Weighted clusters for the spin-1/2 Heisenberg model on the J₁–J₂ pyrochlore lattice, J = (1, 0.2)

Spins 1/2 sit on the infinite J₁–J₂ pyrochlore lattice. Its 3D cell has four sites (A1 to A4), and A2(0,0,1) is A2 shifted by (0,0,1) cells. Each cell's 36 bonds form two symmetry classes:
class 1, J₁ = 1: A1–A2, A1–A2(0,0,1), A1–A3, A1–A3(1,0,0), A1–A4, A1–A4(0,1,0), A2–A3(1,0,0), A2–A3(0,0,−1), A2–A4(0,1,0), A2–A4(0,0,−1), A3–A4, A3–A4(−1,1,0) (first neighbours, making a connected net)
class 2, J₂ = 0.2: A1–A2(−1,0,0), A1–A2(0,−1,0), A1–A2(1,0,1), A1–A2(0,1,1), A1–A3(0,1,0), A1–A3(0,0,−1), A1–A3(1,−1,0), A1–A3(1,0,1), A1–A4(1,0,0), A1–A4(0,0,−1), A1–A4(−1,1,0), A1–A4(0,1,1), A2–A3, A2–A3(0,1,0), A2–A3(1,0,−1), A2–A3(1,−1,−1), A2–A4, A2–A4(1,0,0), A2–A4(0,1,−1), A2–A4(−1,1,−1), A3–A4(−1,0,0), A3–A4(0,1,0), A3–A4(−1,0,−1), A3–A4(0,1,1) (second neighbours, making a connected net)
H = Σ J Sᵢ·Sⱼ counts each bond once, with ħ = 1. Bound the ground-state energy per site, e.

Bounds are rounded outwards (lower ones down, upper ones up), and a tiny safety margin can shift even round values. Gaps and percentages come from the printed numbers.

Let c₁, c₂ be the means of ⟨S·S⟩ over each class. Then e = 3c₁ + 1.2 c₂. Adding angular momenta shows 7c₁ + 2c₂ ≥ −7/4 on a triangular bipyramid (A1, A2, A4(0,1,0), A3, A3(1,0,0)) and 12c₁ + 6c₂ ≥ −3 on a complete multipartite graph of 1 + 2 + 2 + 2 sites (A1, A2, A2(0,0,1), A3, A3(1,0,0), A4, A4(0,1,0)). Multiplying by 0.2 and 2/15 and summing gives e ≥ −0.7500.

Any state bounds e from above. These repeat a unit along the given cell vectors, perhaps with commuting or disjoint gates on top, so that interval arithmetic can evaluate them on the infinite lattice.
optimized unit | repeated by | e ≤
four unentangled spins | (1,0,0) (0,1,0) (0,0,1) | −0.35 + 10⁻⁶
four spins with 36 commuting gates exp(−iθSᶻSᶻ), one a bond, in local axes | (1,0,0) (0,1,0) (0,0,1) | −0.4929
one 16-site cluster | (1,1,1) (1,0,2) (1,−1,−1) | −0.4643
one 16-site cluster joined by four 4-site gates | (1,1,1) (1,−1,1) (1,−1,−1) | −0.5114

For Anderson's cluster bound, spread one cell's total couplings, 12 for c₁ and 4.8 for c₂, over the matching terms in a cluster, to make an operator W. Averaged over its symmetry copies, ⟨W⟩ = 4e in the ground state, so e ≥ λ/4 for its lowest eigenvalue λ. The weights can be tuned, and other terms added with weights that cancel over equivalent places, since neither changes that average. These are six of 50 clusters tried with tuned weights, each the best trade-off of bound and simplicity in its size range, except V, picked as a weaker contrast:
I, a triangle with two of its 33 neighbours: A1, A2, A4, A3, A3(1,0,0)
II, a tetrahedron with four of its 37 neighbours: A1, A2, A3, A4, A3(1,0,0), A4(0,1,0), A2(1,0,1), A2(0,1,1)
III, a tetrahedron with seven of its 37 neighbours: A1, A2, A3, A4, A2(0,0,1), A3(1,0,0), A4(0,1,0), A2(−1,0,0), A2(0,−1,0), A3(1,−1,0), A4(−1,1,0)
IV, a class-1 triangle with ten of its 31 neighbours: A1, A2, A4(0,1,0), A3(1,0,0), A1(1,0,0), A4(1,0,0), A2(1,0,1), A4, A1(0,1,0), A1(0,0,−1), A2(0,0,1), A4(0,0,−1), A2(0,1,1)
V, A1 with six of its 18 neighbours and six further sites: A1, A2, A3, A4, A2(0,0,1), A3(1,0,0), A4(0,1,0), A1(1,0,0), A1(−1,0,0), A1(0,1,0), A1(0,−1,0), A1(0,0,1), A1(0,0,−1)
VI, a class-1 tetrahedron with twelve of its 36 neighbours: A1, A2, A3(1,0,0), A4(0,1,0), A3, A4, A1(1,0,0), A1(0,1,0), A1(0,0,−1), A2(0,0,1), A3(0,1,0), A3(0,0,−1), A4(1,0,0), A4(0,0,−1), A2(1,0,1), A2(0,1,1)

The table has certified lower bounds on e, with the number of free weights in brackets. The gap is from a row's best bound to the best trial state's energy, relative to that energy's magnitude, 0.5114.
cluster | sites | bonds by class | equal weights | tuned weights | added pair terms | added four-site terms | gap | seconds
I | 5 | 6+3 | −0.8501 | −0.8294 (3) | none free | −0.8191 (4) | 60% | <0.1
II | 8 | 11+8 | −0.8728 | −0.6855 (9) | −0.6855 (10) | −0.6627 (39) | 30% | 0.3
III | 11 | 18+14 | −0.7382 | −0.6097 (16) | −0.6058 (24) | not run | 18% | 1
IV | 13 | 21+18 | −0.7438 | −0.5946 (7) | −0.5931 (10) | not run | 16% | 3
V | 13 | 18+18 | −0.8806 | −0.6372 (3) | −0.6229 (4) | −0.6210 (14) | 21% | 2
VI | 16 | 30+24 | −0.6576 | −0.5797 (2) | none free | not run | 13% | 22
On VI, tuned weights close 53% of the gap from −0.6576 and added pair terms none. The 11 sites of III beat the 13 of V by 0.0152.

Number the sites of VI from 1 to 16. Each row's terms share its weight evenly.
for | terms | equal weight | mean in a ground state of that W | tuned weight
c₁ | 1–2, 1–3, 1–4, 2–3, 2–4, 3–4 | 2.4 | −0.094 | 5.81
c₁ | 1–5, 1–6, 1–10, 2–9, 2–12, 2–14, 3–7, 3–13, 3–15, 4–8, 4–11, 4–16 | 4.8 | −0.201 | 5.13
c₁ | 5–6, 5–10, 6–10, 7–13, 7–15, 8–11, 8–16, 9–12, 9–14, 11–16, 12–14, 13–15 | 4.8 | −0.240 | 1.06
c₂ | 1–11, 1–12, 1–13, 1–14, 1–15, 1–16, 2–5, 2–6, 2–7, 2–8, 2–11, 2–13, 3–6, 3–8, 3–9, 3–10, 3–14, 3–16, 4–5, 4–7, 4–9, 4–10, 4–12, 4–15 | 4.8 | −0.060 | 4.8
Equal weights let c₁ be −0.240 on 5–6 but −0.094 on the equivalent 1–2. Tuning gives these two terms the weights 0.088 and 0.97, and both means become −0.170 in a mixture of the tuned W's lowest states. For total Sᶻ = 0, 1, 2, 3, 4, W's lowest levels are −2.3187, −2.2996, −2.2870, −2.2841, −2.2841, and no other sector goes below the least of them. With these rounded weights, interval Cholesky factorization proves W ≥ −2.3187, so e ≥ −0.5797.

So −0.5797 ≤ e ≤ −0.5114, which is 0.1614 to 0.2297 below the unentangled state's −0.35.
uncertified mean | optimum of cluster VI | best trial state | difference × coefficient in e
c₁ | −0.1699 | −0.1505 | 0.0582
c₂ | −0.0583 | −0.0500 | 0.0100
The last column adds up to 0.0682, which differs from cluster VI's gap of 0.0683 owing to rounding.

Retuning cluster IV, without added terms, at other values of J₂ gives these bounds, beside its uncertified means:
J₂ | e ≥ | c₁ | c₂
−0.4 | −0.7998 | −0.18 | 0.11
−0.2 | −0.6715 | −0.18 | 0.10
0.4 | −0.7402 | −0.11 | −0.18
0.6 | −1.0007 | −0.05 | −0.23
1 | −1.5957 | −0.02 | −0.26
Used as a trial state at another J₂, the original ground state has energy e + (6c₂)(J₂ − 0.2), which can't be below that row's bound. Since e ≤ −0.5114, J₂ = 0.4 gives c₂ ≥ (−0.7402 + 0.5114)/1.2 ≥ −0.191 and J₂ = −0.2 gives c₂ ≤ (−0.6715 + 0.5114)/(−2.4) ≤ 0.067.